Making a bootstrap see the offset charge of a circuit of four Josephson junctions on three islands

Superconducting islands 1, 2 and 3 and the ground, 0, are joined by the junctions 1–2 (area 0.5), 1–3, 2–0 and 2–3 (flux phase π). A junction of the default area, 1, has capacitance C and Josephson energy 0.5, in units of e²/2C. A further capacitance 0.5C joins 1–0. H = 4(n − g)ᵀc⁻¹(n − g) + V, where c is the capacitance matrix in units of C, nⱼ = −i ∂/∂φⱼ counts Cooper pairs, with no cut-off, the offset charges are g = (0.4, 0, 0.5), and
  V = −0.5 cos φ₂ − 0.5 cos(φ₁ − φ₃) − 0.25 cos(φ₁ − φ₂) + 0.5 cos(φ₂ − φ₃).
Bound the ground energy E₀.

Bounds, including those on the charging energy, ε and the shift, are rounded outwards (lower ones down, upper ones up). Gaps and percentages come from the printed numbers.

Here c = [2, −0.5, −1; −0.5, 2.5, −1; −1, −1, 2], so the charging energy at g = 0 is 4n₁² + 4n₁n₂ + 6n₁n₃ + 3n₂² + 5n₂n₃ + 4.75n₃². With the offsets it is 4n₁² + 4n₁n₂ + 6n₁n₃ + 3n₂² + 5n₂n₃ + 4.75n₃² − 6.2n₁ − 4.1n₂ − 7.15n₃ + 3.0275. With uⱼ = exp(iφⱼ), n − g has the same commutators as n, so squares alone can't prove more than the ground energy at g = 0. But charges are integers, which makes each of these products P nonnegative:
  n₁(n₁ − 1), n₂(n₂ − 1), n₃(n₃ − 1), (n₁ + n₂)(n₁ + n₂ − 1), (n₁ + n₃)(n₁ + n₃ − 1), (n₂ + n₃)(n₂ + n₃ − 1), (n₁ − n₃)(n₁ − n₃ + 1), (n₁ − n₂)(n₁ − n₂ − 1), (n₂ − n₃)(n₂ − n₃ + 1), (n₁ + n₂ + n₃)(n₁ + n₂ + n₃ − 1)

Subtracting
  1.3n₁(n₁ − 1) + 0.5n₃(n₃ − 1) + 0.4(n₁ + n₃)(n₁ + n₃ − 1) + 0.4(n₂ + n₃)(n₂ + n₃ − 1) + 0.3(n₁ + n₂ + n₃)(n₁ + n₂ + n₃ − 1)
leaves the charging energy 2n₁² + 3.4n₁n₂ + 4.6n₁n₃ + 2.3n₂² + 3.6n₂n₃ + 3.15n₃² − 4.2n₁ − 3.4n₂ − 5.55n₃ + 3.0275, which is at least 0.565 for all real n. Its offset can only raise the energy, so E₀ ≥ 0.565 + min ε, where ε is the local energy of any exp F under 2n₁² + 3.4n₁n₂ + 4.6n₁n₃ + 2.3n₂² + 3.6n₂n₃ + 3.15n₃² + V. Take
  F = 0.18 cos φ₂ + 0.46 cos(φ₁ − φ₃) + 0.11 cos(φ₁ − φ₂) − 0.2 cos(φ₂ − φ₃)
  ∂₁F = −0.46 sin(φ₁ − φ₃) − 0.11 sin(φ₁ − φ₂)
  ∂₂F = −0.18 sin φ₂ + 0.11 sin(φ₁ − φ₂) + 0.2 sin(φ₂ − φ₃)
  ∂₃F = 0.46 sin(φ₁ − φ₃) − 0.2 sin(φ₂ − φ₃)
  ε = −0.137895 − 0.01188 cos φ₁ − 0.086 cos φ₂ + 0.018 cos φ₃ − 0.2228 cos(φ₁ − φ₃) − 0.082 cos(φ₁ − φ₂) + 0.03726 cos 2φ₂ + 0.14012 cos(φ₂ − φ₃) − 0.00828 cos(φ₁ + φ₂ − φ₃) + 0.00828 cos(φ₁ − φ₂ − φ₃) + 0.01188 cos(φ₁ − 2φ₂) − 0.018 cos(2φ₂ − φ₃) + 0.05819 cos(2φ₁ − 2φ₃) − 0.01012 cos(2φ₁ − φ₂ − φ₃) + 0.005445 cos(2φ₁ − 2φ₂) − 0.069 cos(φ₁ + φ₂ − 2φ₃) − 0.0242 cos(φ₁ − 2φ₂ + φ₃) + 0.037 cos(2φ₂ − 2φ₃)
A sum of squares proves ε ≥ −0.43, so E₀ ≥ 0.135. On the charge states (0, −1, 1), (0, −1, 2), (0, 0, 1), (0, 1, 0), (0, 1, 1), (1, 0, 0),
  H = [2.7275, 0, −0.25, 0, 0, 0; 0, 4.8275, 0.25, 0, 0, 0; −0.25, 0.25, 0.6275, 0.25, −0.25, −0.25; 0, 0, 0.25, 1.9275, 0, −0.125; 0, 0, −0.25, 0, 4.5275, 0; 0, 0, −0.25, −0.125, 0, 0.8275],
and the vector (0.11, −0.06, 1, −0.12, 0.06, 0.55) gives E₀ ≤ 0.404.

Level L imposes ⟨O†O⟩ ≥ 0 on products of up to L of V's exponentials, or up to L − 1 and one charge, and ⟨O†PO⟩ ≥ 0 on products of up to L − 1. The duals are checked exactly. The gap is the distance to the best upper bound, relative to the shift E₀(g) − E₀(0) ≈ 0.503.

L | free moments | lower bound without P | with P | gap | seconds
1 | 38 | −0.24 | 0.18 | 0.38 | 0.05
2 | 340 | −0.1315 | 0.3701 | 0.0034 | 8

A trial state with all |nⱼ| ≤ 9 gives E₀ ≤ 0.3718. At g = 0, the last bound without P and a similar trial state put E₀(0) in [−0.1315, −0.1307], so the shift lies in [0.5008, 0.5033]. At level 2 the heaviest term with P is about 1.0 O†PO, with P = n₃(n₃ − 1) and O ≈ 1 + 0.1u₂u₃⁻¹ + 0.1u₂⁻¹u₃, rounded to tenths and without any smaller terms.

kept at level 2 (selected cases) | lower bound | part of the full gain
no P | −0.1315 | 0%
only ⟨P⟩ ≥ 0 | 0.2924 | 84.5%
only single islands' P | 0.3203 | 90.1%
only P = n₁(n₁ − 1) | 0.1687 | 59.8%
only P = n₂(n₂ − 1) | −0.1315 | 0%
only P = n₃(n₃ − 1) | 0.2314 | 72.3%
only P = (n₁ + n₂)(n₁ + n₂ − 1) | 0.0300 | 32.2%
only P = (n₁ + n₃)(n₁ + n₃ − 1) | −0.1125 | 3.8%
only P = (n₂ + n₃)(n₂ + n₃ − 1) | 0.1615 | 58.4%
only P = (n₁ + n₂ + n₃)(n₁ + n₂ + n₃ − 1) | −0.1063 | 5.0%
everything | 0.3701 | 100%

The last optimum without P has ⟨n⟩ = g, and its least ⟨P⟩ is ⟨n₁(n₁ − 1)⟩ = −0.22, which no integer charge allows.

As the first offset varies:

g₁ | E₀, from level 2 and a trial state
0 | [0.806, 0.822]
0.1 | [0.6848, 0.6894]
0.2 | [0.5280, 0.5311]
0.3 | [0.4228, 0.4250]